Ising model on the rectangular lattice, with J₁, J₂, J₃, J₄ and J₇

The infinite rectangular lattice consists of the integer points (x, y), with metric R² = x² + 2y². Each site has a spin σ = ±1, and H = Σ J σᵢσⱼ, counting each pair once, with couplings labelled by symmetry class.

class | R² | example | pairs per site
1 | 1 | (0,0) to (1,0) | 1
2 | 2 | (0,0) to (0,1) | 1
3 | 3 | (0,0) to (1,1) | 2
4 | 4 | (0,0) to (2,0) | 1
7 | 9 | (0,0) to (1,2) | 2

Bound the ground-state energy per site, E₀, for (J₁, J₂, J₃, J₄, J₇) = (8, 4, 3, 8, −4), (10, −6, −5, 11, 3), (−3, 1, 1, 1, 1), (3, 1, 2, 1, −1), (4, 1, 3, 4, −3), (3, 1, 2, 1, 1) and (−4, −1, 1, 1, −1).

With spatial averages C = ⟨σᵢσⱼ⟩, the energy per site is E = J₁C₁ + J₂C₂ + 2J₃C₃ + J₄C₄ + 2J₇C₇. An inequality that holds in every state of a small cluster can be averaged over all the cluster's symmetry images. That makes it a linear constraint on these moments in any configuration, periodic or not. Below, a, b, c, … are the values on a cluster's sites, in order, and brackets give the classes of their pairs. Each step adds a constraint that the last optimum violates, and minimizes E again. The steps were picked from a wider search, with the final certificate known.

For (8, 4, 3, 8, −4), E = 8C₁ + 4C₂ + 6C₃ + 8C₄ − 8C₇. Term by term, E ≥ −34 at the moments (C₁, C₂, C₃, C₄, C₇) = (−1, −1, −1, −1, 1).
On the triangle a (0,0), b (2,0), c (1,2) [ab in class 4; ac, bc in 7], ⟨(a+b−c)²⟩ = 3 + 2C₄ − 4C₇ ≥ 1, as the sum is odd, so L₁ = 1 + C₄ − 2C₇ ≥ 0. It was −2 at the last optimum; now linear programming gives E ≥ −26 at (−1, −1, −1, −1, 0).
On the right triangle a (0,0), b (1,0), c (0,1) [ab in 1; ac in 2; bc in 3], (a+b+c)² ≥ 1 gives L₂ = 1 + C₁ + C₂ + C₃ ≥ 0. It was −2; now E ≥ −18 at (−1, 1, −1, −1, 0).
On (0,0), (1,0), (2,0) [ab, bc in 1; ac in 4], (a+b+c)² ≥ 1 gives L₃ = 1 + 2C₁ + C₄ ≥ 0. It was −2; now E ≥ −14 at (0, 0, −1, −1, 0).
On (0,0), (2,0), (1,1) [ac, bc in 3; ab in 4], (a+b+c)² ≥ 1 gives L₄ = 1 + 2C₃ + C₄ ≥ 0. It was −2; now E ≥ −12 at (0, −1, 0, −1, 0).
The certificate is E + 12 = 4L₁ + 4L₂ + 2L₃ + L₄ + (1 + C₄), in which no term is negative. From above, a search of periodic cells suggests σ = −1 only where x + 2y ≡ 0, 1 mod 4 (4-site cell). Per cell 2 of 4, 4 of 4, 4 of 8, 4 of 4 and 4 of 8 pairs are antiparallel, which matches the optimum, so E₀ = −12.
Relative to the ordering energy (a uniformly random configuration’s energy minus this one’s), 12, the gap went 183%, 117%, 50%, 17%, 0, and dropping one constraint reopens it to 67% (L₁), 50% (L₂), 33% (L₃) or 17% (L₄). For general couplings the multipliers are −J₇ on L₁, J₂ on L₂, (J₁ − J₂)/2 on L₃, (2J₃ − J₂)/2 on L₄ and (2J₂ + 2J₄ + 2J₇ − J₁ − 2J₃)/2 on (1 + C₄). Varying J₂ alone, the proof holds for 3 ≤ J₂ ≤ 6.

For (10, −6, −5, 11, 3), E = 10C₁ − 6C₂ − 10C₃ + 11C₄ + 6C₇. With L₁ to L₄, E ≥ −33 at (0, 1, 1, −1, −1).
On (0,0), (0,1), (1,2) [ab in 2; bc in 3; ac in 7], (a−b+c)² ≥ 1 gives L₅ = 1 − C₂ − C₃ + C₇ ≥ 0. It was −2; now E ≥ −21 at (0, 0, 1, −1, 0).
On the sites of L₄, (a+b−c)² ≥ 1 gives L₆ = 1 − 2C₃ + C₄ ≥ 0. It was −2; now E ≥ −17 at (0, 1, 0, −1, 0).
The certificate is E + 17 = 5L₃ + 6L₅ + 2L₆ + 4(1 + C₄). Take σ = −1 only where x ≡ 0, 1 mod 4 (4-site cell). Per cell 2 of 4, 0 of 4, 4 of 8, 4 of 4 and 4 of 8 pairs are antiparallel, which matches the optimum, so E₀ = −17.
Relative to the ordering energy, 17, the gap went 94%, 24%, 0, and dropping one constraint reopens it to 59% (L₃), 35% (L₅) or 24% (L₆). For general couplings the multipliers are (−J₂ − 2J₇)/2 on L₁, J₁/2 on L₃, −J₂ on L₅, (J₂ − 2J₃)/2 on L₆ and (2J₃ + 2J₄ + 2J₇ − J₁)/2 on (1 + C₄). Varying J₂ alone, the proof holds for −10 ≤ J₂ ≤ −6.

For (−3, 1, 1, 1, 1), E = −3C₁ + C₂ + 2C₃ + C₄ + 2C₇. With L₁ to L₆, E ≥ −7 at (1, −1, −1, 1, −1).
On the sites of L₅, (a+b+c)² ≥ 1 gives L₇ = 1 + C₂ + C₃ + C₇ ≥ 0. It was −2; now E ≥ −6 at (1, 0, 0, −1, −1).
On the sites of L₃, (a−b+c)² ≥ 1 gives L₈ = 1 − 2C₁ + C₄ ≥ 0. It was −2; now E ≥ −5 at (1, 1, −1, 1, −1).
On the sites of L₂, (b+c−a)² ≥ 1 gives L₉ = 1 − C₁ − C₂ + C₃ ≥ 0. It was −2; now E ≥ −4 at (1, 0, 0, 1, −1).
The certificate is E + 4 = (3/2)L₇ + L₈ + (1/2)L₉ + (1/2)(1 − C₁) + (1/2)(1 + C₇). Take σ = −1 only where y ≡ 0, 1 mod 4 (4-site cell). Per cell 0 of 4, 2 of 4, 4 of 8, 0 of 4 and 8 of 8 pairs are antiparallel, which matches the optimum, so E₀ = −4.
Relative to the ordering energy, 4, the gap went 75%, 50%, 25%, 0, and dropping one constraint reopens it to 75% (L₇), 50% (L₈) or 25% (L₉). As C₄ = 1 + L₈ − 2(1 − C₁), and C₄ ≤ 1 always, any configuration within ε of E₀ has 1 − 4ε ≤ C₄ ≤ 1.

For (3, 1, 2, 1, −1), E = 3C₁ + C₂ + 4C₃ + C₄ − 2C₇. With L₁ to L₉, E ≥ −7 at (−1, 1, −1, 1, 1).
On the sites of L₅, (b+c−a)² ≥ 1 gives L₁₀ = 1 − C₂ + C₃ − C₇ ≥ 0. It was −2; now E ≥ −9/2 at (−1/2, 0, −1/2, 0, 1/2).
On a (−1,0), b (0,0), c (1,0), d (0,1), e (1,1), f (0,2), add these lines, whose means follow the arrows:
  ab + bc → 2C₁
  bd − df → 0, in class 2
  ad + be + cd + ef → 4C₃
  ac → C₄
  −(af + cf) → −2C₇
Over 2⁶ states the least sum is −3, so L₁₁ = 3 + 2C₁ + 4C₃ + C₄ − 2C₇ ≥ 0. It was −1; now E ≥ −4 at (−1, 0, 0, 1, 1).
The certificate is E + 4 = (1/4)L₁ + (3/2)L₂ + (1/4)L₃ + (1/2)L₁₀ + (1/2)L₁₁. Take σ = −1 only where 2x + y ≡ 0, 1 mod 4 (4-site cell). Per cell 4 of 4, 2 of 4, 4 of 8, 0 of 4 and 0 of 8 pairs are antiparallel, which matches the optimum, so E₀ = −4.
Relative to the ordering energy, 4, the gap went 75%, 13%, 0, and dropping one constraint reopens it to 25% (L₂) or 13% (L₁₁). Dropping just L₁, L₃ or L₁₀ costs nothing. The simpler choice of σ = −1 only where x ≡ 0 mod 2 (2-site cell) has moments (−1, 1, −1, 1, −1), so the certificate's nonzero term is L₁ = 4, and it lies (1/4)·4 = 1 above the lower bound.

For (4, 1, 3, 4, −3), E = 4C₁ + C₂ + 6C₃ + 4C₄ − 6C₇. With L₁ to L₁₁, E ≥ −7 at (−1/3, −1/3, −1/3, −1/3, 1/3).
On a (0,0), b (1,0), c (2,0), d (0,1), e (1,1), f (2,1), g (1,2), add:
  ab + bc + de + ef → 4C₁
  2be → 2C₂
  ae + bd + bf + ce + dg + fg → 6C₃
  ac + df → 2C₄
  −(ag + cg) → −2C₇
Over 2⁷ states the least sum is −4, so L₁₂ = 2 + 2C₁ + C₂ + 3C₃ + C₄ − C₇ ≥ 0. It was −2/3; now E ≥ −19/3 at (−1/3, 1/3, −1/3, −1/3, 1/3).
The certificate is E + 19/3 = (11/6)L₁ + (1/3)L₃ + (1/6)L₄ + (2/3)L₁₀ + (5/3)L₁₂. Take σ = −1 only where 2x − y ≡ 0, 1, 2 mod 6 (6-site cell). Per cell 4 of 6, 2 of 6, 8 of 12, 4 of 6 and 4 of 12 pairs are antiparallel, which matches the optimum, so E₀ = −19/3.
Relative to the ordering energy, 19/3, the gap went 11%, 0, and dropping one constraint reopens it to 58% (L₁), 11% (L₃), 2.6% (L₄) or 11% (L₁₂). Dropping just L₁₀ costs nothing. The simpler choice of σ = −1 only where 2x + y ≡ 0, 1 mod 4 (4-site cell) has moments (−1, 0, 0, 1, 1), so the certificate's nonzero term is L₄ = 2, and it lies (1/6)·2 = 1/3 above the lower bound.

For (3, 1, 2, 1, 1), E = 3C₁ + C₂ + 4C₃ + C₄ + 2C₇. With L₁ to L₁₂, E ≥ −7 at (−1, 1, −1, 1, −1).
The certificate is E + 7 = L₂ + L₃ + 3(1 + C₃) + 2(1 + C₇). Take σ = −1 only where x ≡ 0 mod 2 (2-site cell). Per cell 2 of 2, 0 of 2, 4 of 4, 0 of 2 and 4 of 4 pairs are antiparallel, which matches the optimum, so E₀ = −7.
For general couplings the multipliers are J₂ on L₂, J₄ on L₃, J₁ − J₂ − 2J₄ on (1 + C₁), 2J₃ − J₂ on (1 + C₃) and 2J₇ on (1 + C₇). Varying J₃ alone, the proof holds for J₃ ≥ 1/2. Below 1/2 the structure is beaten by σ = −1 only where x + y ≡ 0 mod 2 (2-site cell), with moments (−1, −1, 1, 1, −1).

For (−4, −1, 1, 1, −1), E = −4C₁ − C₂ + 2C₃ + C₄ − 2C₇. With L₁ to L₁₂, E ≥ −6 at (1, −1, −1, 1, 1).
The certificate is E + 6 = L₁ + L₉ + 3(1 − C₁) + (1 + C₃). Take σ = −1 only where y ≡ 0 mod 2 (2-site cell). Per cell 0 of 2, 2 of 2, 4 of 4, 0 of 2 and 0 of 4 pairs are antiparallel, which matches the optimum, so E₀ = −6.
For general couplings the multipliers are −J₇ on L₁, J₄ + J₇ on L₄, −J₂ on L₉, J₂ − J₁ on (1 − C₁) and J₂ + 2J₃ − 2J₄ − 2J₇ on (1 + C₃). Varying J₃ alone, the proof holds for J₃ ≥ 1/2. Below 1/2 the structure is beaten by σ = +1 everywhere, with moments (1, 1, 1, 1, 1).

The searches whose results were kept took 0.5 s.